Quantum bond vibrations in a C₁₂H₁₀ skeleton with one five-membered ring and one six-membered ring

In a Su–Schrieffer–Heeger model without Coulomb terms, 12 π electrons in all, each of spin ½, move on 12 carbon atoms, bonded along 1–2–3–4–5–6–7–8–4, 3–11–12, 5–9–10–11. The one-electron matrix h has −t on each of the 13 bonds, and each t is the coordinate of its own untruncated oscillator, with the potential (t − 1)²/κ and the quantum ω. In units of an unstrained bond's hopping, κ = 0.6 and ω = 0.2. Enclose the ground energy E, counted from the free oscillators' zero-point energy.

Bounds are rounded outwards (lower ones down, upper ones up), and both terms of a bond's energy are rounded so as to lower it. The tables' gaps come from the printed numbers.

At t = 1, det(x + h) = (x − 1)(x¹¹ + x¹⁰ − 12x⁹ − 12x⁸ + 48x⁷ + 46x⁶ − 77x⁵ − 65x⁴ + 46x³ + 26x² − 9x − 1). The occupied Hückel levels are −2.417, −1.793, −1.444, −1.000, −0.752, −0.373, which before rounding give −15.555. A Lewis structure that doubles 1–2, 3–4, 5–6, 7–8, 9–10, 11–12, at t = 1.6, gives E ≤ −6·2.6 = −15.6.

At any geometry the electrons' energy is at least −tr|X|, with X = h − μ, and tr|X| ≤ tr(A + XA⁻¹X)/2 for every matrix A > 0. That is quadratic in the t's, so H lies above a set of softened harmonic oscillators. For μ = 0 and a diagonal A, each atom adds −A/2. A bond gains −ct², with c the mean of 1/A on its two atoms, and its ground energy is −c/(1 − κc) + (ω/2)(√(1 − κc) − 1).
A = 2.1, as in McClelland's bound, gives E ≥ −12·1.05 − 13(0.6667 + 0.0155) = −21.4686. Better, take A = 1.5 on the two atoms with one bond, 2 on the six atoms with two bonds and 2.4 on the four atoms with three bonds:
one bond of type 1–2: c = 7/12, 1 − κc = 13/20, energy −0.8975 − 0.0194
one bond of type 1–3: c = 13/24, 1 − κc = 27/40, energy −0.8025 − 0.0179
three bonds of type 2–2: c = 1/2, 1 − κc = 7/10, energy −0.7143 − 0.0164
five bonds of type 2–3: c = 11/24, 1 − κc = 29/40, energy −0.6322 − 0.0149
three bonds of type 3–3: c = 5/12, 1 − κc = 3/4, energy −0.5556 − 0.0134
So E ≥ −(2·1.5 + 6·2 + 4·2.4)/2 − 1·0.9169 − 1·0.8204 − 3·0.7307 − 5·0.6471 − 3·0.569 = −21.1719.

From above, relaxing the bonds to t = 1 + κp, with p the bond order, moves the levels to −3.22, −2.41, −2.03, −1.44, −1.04, −0.62, at an elastic cost of 3.012. From the unrounded levels, that determinant gives E ≤ −18.521, and mixing in states with one phonon and one electron–hole pair gives E ≤ −18.594 (40 ms). The unrounded levels' HOMO–LUMO gap goes from 0.464 to 0.814. The tables give upper minus lower bound relative to the upper bound's gain over Hückel, here 3.039. The choice A = |X|, with μ at the Fermi level, makes the inequality exact at one geometry. At the relaxed one its diagonal is 1.41, 1.90, 1.98, 2.05, 2.06, 1.68, 1.80, 1.69, 1.81, 1.75, 2.19, 1.22. The first two rows are worked above, and each later bound is a separate certificate with a full matrix A.
A | E ≥ | gap
a number | −21.4686 | 95%
by number of bonds | −21.1719 | 85%
|X| with every t ≈ 1.36 | −19.643 | 35%
|X| at the relaxed geometry | −18.922 | 11%
optimized (30 ms) | −18.894 | 9.9%

At the relaxed geometry the comparison potential touches the true one and is convex, so for classical nuclei that geometry is the global minimum (to 10⁻⁶ in energy). The optimized A leaves frequencies of 0.56, 0.58, 0.63, 0.65, 0.68, 0.70, 0.75, 0.77, 0.80, 0.82, 0.84, 0.85, 0.86 times ω. Against the determinant it loses 0.373, 5.6% of that in the potential's minimum and 94.4% in zero-point energy, while the phonon admixture gains 0.073. Uncertified:
bonds | Hückel p | relaxed t | mean t in the lower bound
1–2 | 0.86 | 1.54 | 1.53
2–3 | 0.47 | 1.25 | 1.25
3–4 | 0.58 | 1.39 | 1.36
3–11 | 0.45 | 1.25 | 1.25
4–5 | 0.46 | 1.26 | 1.26
4–8 | 0.53 | 1.29 | 1.30
5–6 | 0.63 | 1.41 | 1.38
5–9 | 0.50 | 1.26 | 1.28
6–7 | 0.61 | 1.33 | 1.35
7–8 | 0.70 | 1.45 | 1.42
9–10 | 0.79 | 1.50 | 1.48
10–11 | 0.47 | 1.24 | 1.25
11–12 | 0.73 | 1.48 | 1.46

one change | range of relaxed t | E ≥, relaxed A | E ≥, optimized A | E ≤ | gap
ω = 0.03 | as above | −18.582 | −18.581 | −18.533 | 1.6%
ω = 0.3 | as above | −19.121 | −19.066 | −18.625 | 14%
ω = 0.5 | as above | −19.520 | −19.390 | −18.681 | 23%
ω = 1 | as above | −20.518 | −20.126 | −18.793 | 41%
κ = 0.1 | 1.04 to 1.09 | −16.124 | −16.122 | −16.060 | 12%
κ = 0.2 | 1.09 to 1.17 | −16.688 | −16.682 | −16.564 | 12%
κ = 0.3 | 1.13 to 1.26 | −17.249 | −17.239 | −17.070 | 11%
κ = 1.2 | 1.41 to 2.12 | unstable | −22.190 | −21.699 | 8.0%
κ = 1.5 | 1.47 to 2.42 | unstable | −23.847 | −23.291 | 7.2%